Density-matrix conditions for a sawtooth ring of 6 triangles in the Hubbard model

The 12 sites have one orbital each, and the 18 bonds are 1–2–3–4–5–6, 1–6, 1–7, 1–8, 2–7, 2–9, 3–9, 3–10, 4–10, 4–11, 5–11, 5–12, 6–8 and 6–12. The Hamiltonian is H = −t Σ hᵢⱼ + U Σ nᵢ↑nᵢ↓, where hᵢⱼ = Σσ (c†ᵢσ cⱼσ + h.c.) hops along a bond. Here t = −1 and U = 6, so energies are in units of |t|.

We bound E₀, the lowest energy of this finite lattice model with 12 electrons and any spin, by minimizing ⟨H⟩ under conditions that every two-electron density matrix obeys. The dual solutions are verified in interval arithmetic.

Bounds are rounded outwards (lower ones down, upper ones up). Gaps, gains and their percentages come from the printed numbers.

The one-electron levels are −2, −1.618 (twice), −1.303 (twice), −1.236, 0, 0.618 (twice), 2.303 (twice) and 3.236, so 12 free electrons close a shell below a gap of 1.236. The best determinant found, which breaks spin symmetry with |n↑ − n↓| up to 0.93, gives E₀ ≤ −4.083 and a Lanczos vector of spin 0 over 853,776 determinants gives E₀ ≤ −5.873, a correlation energy of 1.790.

Averaged over spin rotations and the 12 permutations of the sites that preserve H, the one- and two-electron density matrices have 517 distinct entries, which fix ⟨H⟩ and are tied by ⟨Σnᵢ⟩ = 12 and ⟨c†c(Σnᵢ − 12)⟩ = 0. Condition D asks for ⟨A†A⟩ ≥ 0 for every combination A of products cc, which gives blocks of 78 singlet and 66 triplet pairs. Alone, it lets all 66 electron pairs take the ground state of two electrons with the one-body terms divided by 11. That energy is at least −0.3342 for a singlet and −0.3290 for a triplet, so E₀ ≥ 66×(−0.3342) = −22.0572. This puts 8.30 electrons in one orbital.

Q does the same for c†c†, and G for c†c less a constant, with 144 charge and 144 spin operators. T1 and T2 ask for ⟨A†A + AA†⟩ ≥ 0 with A made of ccc or of c†cc, in which three-electron terms cancel. Here their terms lie on at most two sites or on one of the 30 connected triples. Symmetry splits the blocks further.

conditions | largest block | seconds | E₀ ≥ | gap/correlation energy
DQ | 25 | 1 | −11.390 | 308%
DG | 38 | 3.4 | −7.601 | 97%
DQG | 38 | 3.1 | −7.429 | 87%
DQG + T1 | 49 | 3.7 | −6.973 | 61%
DQG + T2 terms within a bond | 38 | 1.9 | −7.346 | 82%
DQG + T2 terms on any two sites | 106 | 4.3 | −6.878 | 56%
DQG + T1 + T2 | 151 | 8.2 | −6.514 | 36%

The optima found violate the missing conditions by these lowest eigenvalues, for A with a unit vector of coefficients over distinct products of spin orbitals.

optimum | Q (singlet, triplet) | G (charge, spin) | T1 (spin ½, 3/2) | T2 (spin ½, 3/2)
D | −4.0, −4.0 | −19, −42 | −4.0, −2.7 | −27, −26
DQ | imposed | −0.64, −0.90 | −0.17, −0.086 | −0.88, −0.91
DG | −0.13, −0.016 | imposed | −0.12, −0.013 | −0.15, −0.079
DQG | imposed | imposed | −0.068, −0.026 | −0.093, −0.064
DQG + T1 | imposed | imposed | imposed | −0.047, −0.032

A most violated T2 operator at the DQG optimum has 4%, 62% and 34% of its weight on one, two and three sites. Of the 0.915 that T1 and T2 gain together, T1 alone brings 50% and T2 within bonds 9%. Taking one block out of DQG lowers its unrounded bound by 0.553 for G's spin block, 0.227 for G's charge block, 0.206 for D's singlets, 0.172 for Q's singlets and 0.003 for D's triplets, and by under 0.001 for Q's triplets. Some of the uncertified optimal moments compare with the symmetry-averaged trial state's as follows.

moment | DQ | DQG | all five | trial state
⟨n₁⟩ | 1.013 | 1.015 | 1.014 | 1.010
⟨n₇⟩ | 0.987 | 0.985 | 0.986 | 0.991
⟨n₁↑n₁↓⟩ | 0.055 | 0.090 | 0.106 | 0.103
⟨n₇↑n₇↓⟩ | 0.036 | 0.053 | 0.058 | 0.064
⟨h₁₂⟩ | −0.585 | −0.610 | −0.614 | −0.488
⟨h₁₇⟩ | −0.929 | −0.744 | −0.728 | −0.746
⟨S₁·S₂⟩ | −0.250 | −0.118 | −0.114 | −0.051
⟨S₁·S₇⟩ | −0.696 | −0.245 | −0.229 | −0.259
natural occupation 5 | 1.798 | 1.601 | 1.538 | 1.595
natural occupation 6 | 1.798 | 1.549 | 1.501 | 1.574
natural occupation 7 | 0.307 | 0.614 | 0.692 | 0.651
natural occupation 8 | 0.202 | 0.401 | 0.456 | 0.483

As U varies, the first three rungs give these lower bounds.

U | best determinant | trial spin | E₀ ≤ | DQ | DG | DQG | last gap/correlation energy
−4 | −31.462 | 0 | −33.377 | −264.001 | −34.013 | −33.990 | 32%
1 | −15.101 | 0 | −15.267 | −15.953 | −15.337 | −15.332 | 39%
2 | −12.065 | 0 | −12.724 | −14.545 | −13.013 | −12.987 | 40%
4 | −6.512 | 0 | −8.611 | −12.664 | −9.691 | −9.584 | 46%
8 | −3.033 | 0 | −4.397 | −10.431 | −6.206 | −6.008 | 118%
16 | −1.505 | 0 | −2.231 | −8.018 | −3.473 | −3.328 | 151%